Density-matrix bounds for H₃GeCl as its Ge–H bonds stretch, (8e, 8o)

The model geometry is C3v, with these bond lengths in Å: Ge–Cl 2.16; each Ge–H 1.53. Angle: H1–Ge–H2 111°. From there Ge–H1, Ge–H2 and Ge–H3 are set to r = 1.3, 1.53, 1.8, 2.2, 2.6, 3.1 and 3.8 Å, the pieces moving rigidly. At each point H is the Coulomb Hamiltonian of 8 electrons in the 8 natural orbitals of a ¹A′ CASSCF/cc-pVDZ solution, with 22 inner orbitals (16 a′, 6 a″) kept full. This finite model is defined by its integrals in double precision, and its lower bounds say nothing about the continuum.

Orbitals at 1.53 Å (Cs labels; main atomic weights):
1 (a′): σ(Ge–Cl, Ge–H); Ge 4s 51%, H 1s 31%
2 (a′): σ(Ge–Cl); Cl 3p 59%, Ge 4p 22%
3 (a′): σ(Ge–H1); Ge 4p 40%, H1 1s 39%
4 (a″): σ(Ge–H2, Ge–H3); H2/H3 1s 58%, Ge 4p 40%
5 (a′): σ*(Ge–Cl, Ge–H); H 1s 45%, Ge 4s 45%
6 (a′): σ*(Ge–H1); Ge 4p 53%, H1 1s 27%
7 (a″): σ*(Ge–H2, Ge–H3); Ge 4p 53%, H2/H3 1s 41%
8 (a′): σ*(Ge–Cl); Ge 4p 51%, Cl 3p 15%, non-valence 24%

E(r) is H's lowest singlet eigenvalue, in millihartree (mEh) from −2536.617 hartree. The correlation energy will mean its depth below the restricted Hartree–Fock solution of H that is reached from Φ, the closed-shell determinant of these orbitals with most weight in that state. How do the lower bounds hold up along this path, and do MP2 or coupled cluster fall below them?

Energy bounds are rounded outwards (lower ones down, upper ones up), and MP2, CCSD and CCSD(T) energies towards E. The bounds' gaps, and the percentages that follow, come from the printed numbers.

⟨H⟩ is linear in the one- and two-electron density matrices (the moments), so its minimum under conditions that every state obeys is a lower bound, here certified in interval arithmetic. The minimizing moments are called the optimum. With annihilators a, occupations n = a†a and their total N, ⟨B†B⟩ ≥ 0 for any linear combination B of monomials aa (D), a†a† (Q) or a†a (G). For aaa (T1) or a†aa (T2), the three-electron terms cancel in ⟨B†B + BB†⟩ ≥ 0. The moments are spin-invariant, and obey the sum rules ⟨X(N − 8)⟩ = ⟨XS_z⟩ = 0 for X = 1 or a†a.

Full CI gives the trial state Ψ (¹A′), which is numerically exact, so the gaps below are the lower bounds' own slack.
r | natural occupations | weight of Φ | correlation energy | E ≤
1.3 Å | 1.99 1.98 1.98 1.98 0.02 0.01 0.01 0.01 | 0.97 | 45.1 | 31.564
1.53 Å | 1.99 1.98 1.97 1.97 0.03 0.02 0.02 0.02 | 0.96 | 54.8 | −54.966
1.8 Å | 1.98 1.97 1.95 1.95 0.07 0.03 0.03 0.02 | 0.93 | 73.6 | −18.166
2.2 Å | 1.98 1.94 1.85 1.85 0.21 0.08 0.08 0.02 | 0.82 | 116 | 97.975
2.6 Å | 1.98 1.93 1.62 1.62 0.52 0.15 0.15 0.02 | 0.62 | 180 | 183.601
3.1 Å | 1.99 1.95 1.31 1.31 0.85 0.29 0.29 0.02 | 0.38 | 275 | 226.541
3.8 Å | 2.00 1.94 1.27 1.01 0.99 0.73 0.04 0.02 | 0.30 | 396 | 238.255

Lower bounds, with each gap as a share of the correlation energy:
r | DQ | DQG | DQG+T1 | DQG+T1+T2
1.3 Å | −30.3 (137%) | 22.34 (20%) | 30.066 (3.3%) | 31.518 (0.10%)
1.53 Å | −120.2 (119%) | −63.85 (16%) | −56.422 (2.7%) | −55.020 (0.099%)
1.8 Å | −116.4 (133%) | −28.64 (14%) | −20.126 (2.7%) | −18.278 (0.15%)
2.2 Å | −52.4 (130%) | 82.92 (13%) | 94.20 (3.3%) | 97.565 (0.35%)
2.6 Å | −110 (163%) | 164.43 (11%) | 178.01 (3.1%) | 182.724 (0.49%)
3.1 Å | −171 (145%) | 211.83 (5.3%) | 221.58 (1.8%) | 225.676 (0.31%)
3.8 Å | −243 (122%) | 230.62 (1.9%) | 235.91 (0.59%) | 238.164 (0.023%)
mean seconds | 0.2 | 0.3 | 0.6 | 4.7

Next is the DQG optimum, uncertified. An eigenvalue is the least value of a condition's mean square over B with coefficients of norm 1 (– if above −10⁻⁵). At 3.1 Å and 3.8 Å another singlet is so close that the optimum may resemble a mixture of states.
r | DQG gap | largest difference from Ψ's occupations | T1 eigenvalue | T2 eigenvalue | gap closed by T1
1.3 Å | 9.224 | 0.0071 | −0.0062 | −0.010 | 84%
1.53 Å | 8.884 | 0.0073 | −0.0072 | −0.011 | 84%
1.8 Å | 10.474 | 0.0070 | −0.010 | −0.015 | 81%
2.2 Å | 15.055 | 0.015 | −0.019 | −0.027 | 75%
2.6 Å | 19.171 | 0.036 | −0.033 | −0.046 | 71%
3.1 Å | 14.711 | 0.048 | −0.032 | −0.040 | 66%
3.8 Å | 7.635 | 0.020 | −0.021 | −0.033 | 69%

At 1.53 Å, Ψ has the leading weights |22220000⟩ 0.958, |20220002⟩ 0.0033, |12121100⟩ 0.0030 (digits are occupations of that point's natural orbitals, in order). The DQG optimum violates T2, for example on orbitals 1 [σ(Ge–Cl, Ge–H)] and 5 [σ*(Ge–Cl, Ge–H)]. For B = a†₁↓a₅↑a₁↑ (braces are anticommutators), {B†, B} = n₁↑(1−n₁↓)n₅↑ + (1−n₁↑)n₁↓(1−n₅↑) = n₁↓ − n₁↑n₁↓ + n₁↑n₅↑ − n₁↓n₅↑ has the mean 0.0040 in Ψ, but −0.0013 in that optimum. Alone, this inequality gives E ≥ −63.81, closing 0.5% of the gap.

That optimum also violates T1, for example on orbitals 1 [σ(Ge–Cl, Ge–H)], 6 [σ*(Ge–H1)] and 8 [σ*(Ge–Cl)]. For B = a₈↑a₆↑a₁↓, {B†, B} = n₁↓n₆↑n₈↑ + (1−n₁↓)(1−n₆↑)(1−n₈↑) = 1 − n₁↓ − n₆↑ − n₈↑ + n₁↓n₆↑ + n₁↓n₈↑ + n₆↑n₈↑ has the mean 0.0040 in Ψ, but −0.0015 in that optimum. Alone, this inequality gives E ≥ −63.82, closing 0.3% of the gap.

At 2.6 Å, where the DQG gap is largest in mEh, Ψ has the leading weights |22220000⟩ 0.617, |22202000⟩ 0.076, |22022000⟩ 0.076. The DQG optimum violates T1, for example on orbitals 3 [σ(Ge–H1)], 4 [σ(Ge–H2, Ge–H3)], 5 [σ*(Ge–H)], 6 [σ*(Ge–H1)] and 7 [σ*(Ge–H2, Ge–H3)]. Take B₁ = a₇↑a₅↑a₄↑ and B₂ = a₆↑a₅↑a₃↑.
rounded mean of | Ψ | DQG
{B₁†, B₁} = n₄↑n₅↑n₇↑ + (1−n₄↑)(1−n₅↑)(1−n₇↑) = 1 − n₄↑ − n₅↑ − n₇↑ + n₄↑n₅↑ + n₄↑n₇↑ + n₅↑n₇↑ | 0.017 | 0.007
{B₂†, B₂} = n₃↑n₅↑n₆↑ + (1−n₃↑)(1−n₅↑)(1−n₆↑) | 0.017 | 0.007
{B₁†, B₂} = [n₅↑ + (1−n₅↑)]a†₄↑a†₇↑a₆↑a₃↑ = a†₄↑a†₇↑a₆↑a₃↑ | 0.017 | 0.014
In the last column the cross term's size exceeds the Cauchy–Schwarz limit √(0.007×0.007) = 0.007. For B = B₁ − B₂, ⟨B†B + BB†⟩ = 0.007 + 0.007 − 2×0.014 = −0.014, against 0.000 in Ψ. Alone, this 2×2 block gives E ≥ 164.71, closing 1.5% of the gap.

That optimum also violates T2, for example on orbitals 5 [σ*(Ge–H)], 6 [σ*(Ge–H1)] and 7 [σ*(Ge–H2, Ge–H3)]. Take B₁ = a†₇↓a₆↑a₅↑ and B₂ = a†₆↓a₇↑a₅↑.
rounded mean of | Ψ | DQG
{B₁†, B₁} = n₅↑n₆↑(1−n₇↓) + (1−n₅↑)(1−n₆↑)n₇↓ = n₇↓ + n₅↑n₆↑ − n₅↑n₇↓ − n₆↑n₇↓ | 0.028 | 0.009
{B₂†, B₂} = n₅↑(1−n₆↓)n₇↑ + (1−n₅↑)n₆↓(1−n₇↑) | 0.028 | 0.009
{B₁†, B₂} = −[n₅↑ + (1−n₅↑)]a†₆↑a†₆↓a₇↓a₇↑ = −a†₆↑a†₆↓a₇↓a₇↑ | −0.009 | −0.018
In the last column the cross term's size exceeds the Cauchy–Schwarz limit √(0.009×0.009) = 0.009. For B = B₁ + B₂, ⟨B†B + BB†⟩ = 0.009 + 0.009 − 2×0.018 = −0.018, against 0.038 in Ψ. Alone, this 2×2 block gives E ≥ 164.46, closing 0.2% of the gap.

At 3.8 Å, Ψ has the leading weights |22220000⟩ 0.305, |22202000⟩ 0.298, |22020200⟩ 0.171. The DQG optimum violates T2, for example on orbitals 6 [σ*(Ge–H1)] and 8 [σ*(Ge–Cl)]. For B = a†₈↓a₈↑a₆↑, {B†, B} = n₆↑n₈↑(1−n₈↓) + (1−n₆↑)(1−n₈↑)n₈↓ = n₈↓ + n₆↑n₈↑ − n₆↑n₈↓ − n₈↑n₈↓ has the mean 0.001 in Ψ, but −0.004 in that optimum. Alone, this inequality, the better of two tried, gives E ≥ 230.90, closing 3.7% of the gap.

MP2, CCSD (iterated from the CISD amplitudes) and CCSD(T) are floating-point values for the same H, on the restricted Hartree–Fock solution that Φ relaxes to. A value below a lower bound is marked with the first rung that shows it. A – means that the method was not run, the reference being too poor, or did not converge. Unmarked values lie above E.
r | HOMO–LUMO gap (hartree) | MP2 | CCSD | CCSD(T)
1.3 Å | 0.88 | 45.6 | 31.743 | 31.616
1.53 Å | 0.79 | −36.1 | −54.70 | −54.875
1.8 Å | 0.62 | 9.8 | −17.51 | −17.92
2.2 Å | 0.41 | 148.7 | 101.0 | 99.16
2.6 Å | 0.27 | 270.4 | 195.8 | 187.7
3.1 Å | 0.17 | 347.3 | – | –
3.8 Å | 0.09 | 283.6 | 245.1 | 134.9 < DQG
CCSD(T) is below this H's exact energy at 3.8 Å, by at least 238.164 − 134.9 = 103.264 mEh (26% of the correlation energy).

One point's lower bound and another's upper bound enclose E(3.8 Å) − E(1.53 Å), which the trial energies put at 293.221.
conditions | at least | at most | width over that
DQG | 230.62 − (−54.966) = 285.586 | 238.255 − (−63.85) = 302.105 | 5.6%
DQG+T1 | 235.91 − (−54.966) = 290.876 | 238.255 − (−56.422) = 294.677 | 1.3%
DQG+T1+T2 | 238.164 − (−54.966) = 293.13 | 238.255 − (−55.020) = 293.275 | 0.049%
DQG proves that 1.53 Å is the lowest of these points in this orbital space, whereas DQ cannot rule out 1.8 Å, 2.6 Å, 3.1 Å or 3.8 Å.